A ferromagnet with one antiferromagnetic bond on a graph of seven sites and nine bonds

For spins ½, Dᵢⱼ = 1/4 − Sᵢ·Sⱼ projects a pair on its singlet. Up to which K is the polarized state, of energy 0, a ground state?
  (a) H = 4D₁₂ + 4D₁₃ + 4D₂₄ + 3D₃₄ + 4D₃₅ + 2D₅₆ + 2D₅₇ + 2D₆₇ − K·D₄₆
  (b) H = 3D₁₂ + D₁₃ + D₂₄ + 3D₃₄ + 2D₃₅ + 2D₄₆ + 2D₅₆ + 2D₅₇ − K·D₆₇
  (c) H = D₁₂ + D₂₄ + D₃₄ + D₃₅ + D₄₆ + D₅₆ + D₅₇ + D₆₇ − K·D₁₃
  (d) H = D₁₂ + D₁₃ + D₂₄ + D₃₄ + D₄₆ + D₅₆ + D₅₇ + D₆₇ − K·D₃₅

Bounds are rounded outwards (lower ones down, upper ones up).

(a) By the octopus inequality of Caputo, Liggett and Richthammer, a star of positive couplings obeys Σᵢ JᵢDₖᵢ ≥ Σ JᵢJⱼDᵢⱼ/ΣJ, summed over the pairs of its ends, just as a star of conductances equals a mesh. Remove sites 1, 2, 3, 7 and 5 in turn:
  4D₁₂ + 4D₁₃ ≥ 2D₂₃
  2D₂₃ + 4D₂₄ ≥ (4/3)D₃₄, making (13/3)D₃₄
  (13/3)D₃₄ + 4D₃₅ ≥ (52/25)D₄₅
  2D₅₇ + 2D₆₇ ≥ D₅₆, making 3D₅₆
  (52/25)D₄₅ + 3D₅₆ ≥ (156/127)D₄₆
So H ≥ (156/127 − K)D₄₆, whatever the number of flipped spins.

One flipped spin with amplitudes cᵢ has 2⟨ψ|Dᵢⱼ|ψ⟩ = (cᵢ − cⱼ)². Take the network's voltages, in reverse order: c₄ = 127, c₆ = 0,
  c₅ = (75c₆ + 52c₄)/127 = 52
  c₇ = (c₅ + c₆)/2 = 26
  c₃ = (13c₄ + 12c₅)/25 = 91
  c₂ = (2c₄ + c₃)/3 = 115
  c₁ = (c₂ + c₃)/2 = 103
Then 2⟨ψ|H|ψ⟩ = 4·12² + 4·12² + 4·12² + 3·36² + 4·39² + 2·52² + 2·26² + 2·26² − 127²K = 19812 − 16129K. The threshold is exactly K = 156/127 ≈ 1.2283.

Subtracting the mean of c leaves this unchanged, and makes the squared norm 51624 − 514²/7 = 97172/7. At K = 2, then, the ground-state energy is at least 156/127 − 2 = −98/127 ≥ −0.7717 and at most (19812 − 32258)/(2·(97172/7)) ≤ −0.4482. Numerically (uncertified) it is −0.492.

(b) Remove sites 1, 2, 3, 4 and 5 in turn:
  3D₁₂ + D₁₃ ≥ (3/4)D₂₃
  (3/4)D₂₃ + D₂₄ ≥ (3/7)D₃₄, making (24/7)D₃₄
  (24/7)D₃₄ + 2D₃₅ ≥ (24/19)D₄₅
  (24/19)D₄₅ + 2D₄₆ ≥ (24/31)D₅₆, making (86/31)D₅₆
  (86/31)D₅₆ + 2D₅₇ ≥ (43/37)D₆₇
So H ≥ (43/37 − K)D₆₇.

The voltages are c₆ = 74, c₇ = 0,
  c₅ = (43c₆ + 31c₇)/74 = 43
  c₄ = (19c₆ + 12c₅)/31 = 62
  c₃ = (12c₄ + 7c₅)/19 = 55
  c₂ = (4c₄ + 3c₃)/7 = 59
  c₁ = (3c₂ + c₃)/4 = 58
Then 2⟨ψ|H|ψ⟩ = 3·1² + 3² + 3² + 3·7² + 2·12² + 2·12² + 2·31² + 2·43² − 74²K = 6364 − 5476K. The threshold is exactly K = 43/37 ≈ 1.1622.

The squared norm becomes 21039 − 351²/7 = 24072/7. At K = 2, then, the ground-state energy is at least 43/37 − 2 = −31/37 ≥ −0.8379 and at most (6364 − 10952)/(2·(24072/7)) ≤ −0.6670. Numerically it is −0.732.

(c) Remove sites 2, 7, 5, 6 and 4 in turn:
  D₁₂ + D₂₄ ≥ (1/2)D₁₄
  D₅₇ + D₆₇ ≥ (1/2)D₅₆, making (3/2)D₅₆
  D₃₅ + (3/2)D₅₆ ≥ (3/5)D₃₆
  (3/5)D₃₆ + D₄₆ ≥ (3/8)D₃₄, making (11/8)D₃₄
  (1/2)D₁₄ + (11/8)D₃₄ ≥ (11/30)D₁₃
So H ≥ (11/30 − K)D₁₃.

The voltages are c₁ = 30, c₃ = 0,
  c₄ = (11c₃ + 4c₁)/15 = 8
  c₆ = (5c₄ + 3c₃)/8 = 5
  c₅ = (2c₃ + 3c₆)/5 = 3
  c₇ = (c₅ + c₆)/2 = 4
  c₂ = (c₁ + c₄)/2 = 19
Then 2⟨ψ|H|ψ⟩ = 11² + 11² + 8² + 3² + 3² + 2² + 1² + 1² − 30²K = 330 − 900K. The threshold is exactly K = 11/30 ≈ 0.3667.

The squared norm becomes 1375 − 69²/7 = 4864/7. At K = 1, then, the ground-state energy is at least 11/30 − 1 = −19/30 ≥ −0.6334 and at most (330 − 900)/(2·(4864/7)) = −105/256 ≤ −0.4101. Numerically it is −0.490.

(d) Remove sites 1, 2, 4, 7 and 6 in turn:
  D₁₂ + D₁₃ ≥ (1/2)D₂₃
  (1/2)D₂₃ + D₂₄ ≥ (1/3)D₃₄, making (4/3)D₃₄
  (4/3)D₃₄ + D₄₆ ≥ (4/7)D₃₆
  D₅₇ + D₆₇ ≥ (1/2)D₅₆, making (3/2)D₅₆
  (4/7)D₃₆ + (3/2)D₅₆ ≥ (12/29)D₃₅
So H ≥ (12/29 − K)D₃₅.

The voltages are c₃ = 29, c₅ = 0,
  c₆ = (21c₅ + 8c₃)/29 = 8
  c₇ = (c₅ + c₆)/2 = 4
  c₄ = (4c₃ + 3c₆)/7 = 20
  c₂ = (2c₄ + c₃)/3 = 23
  c₁ = (c₂ + c₃)/2 = 26
Then 2⟨ψ|H|ψ⟩ = 3² + 3² + 3² + 9² + 12² + 8² + 4² + 4² − 29²K = 348 − 841K. The threshold is exactly K = 12/29 ≈ 0.4138.

The squared norm becomes 2526 − 110²/7 = 5582/7. At K = 1, then, the ground-state energy is at least 12/29 − 1 = −17/29 ≥ −0.5863 and at most (348 − 841)/(2·(5582/7)) ≤ −0.3091. Numerically it is −0.379.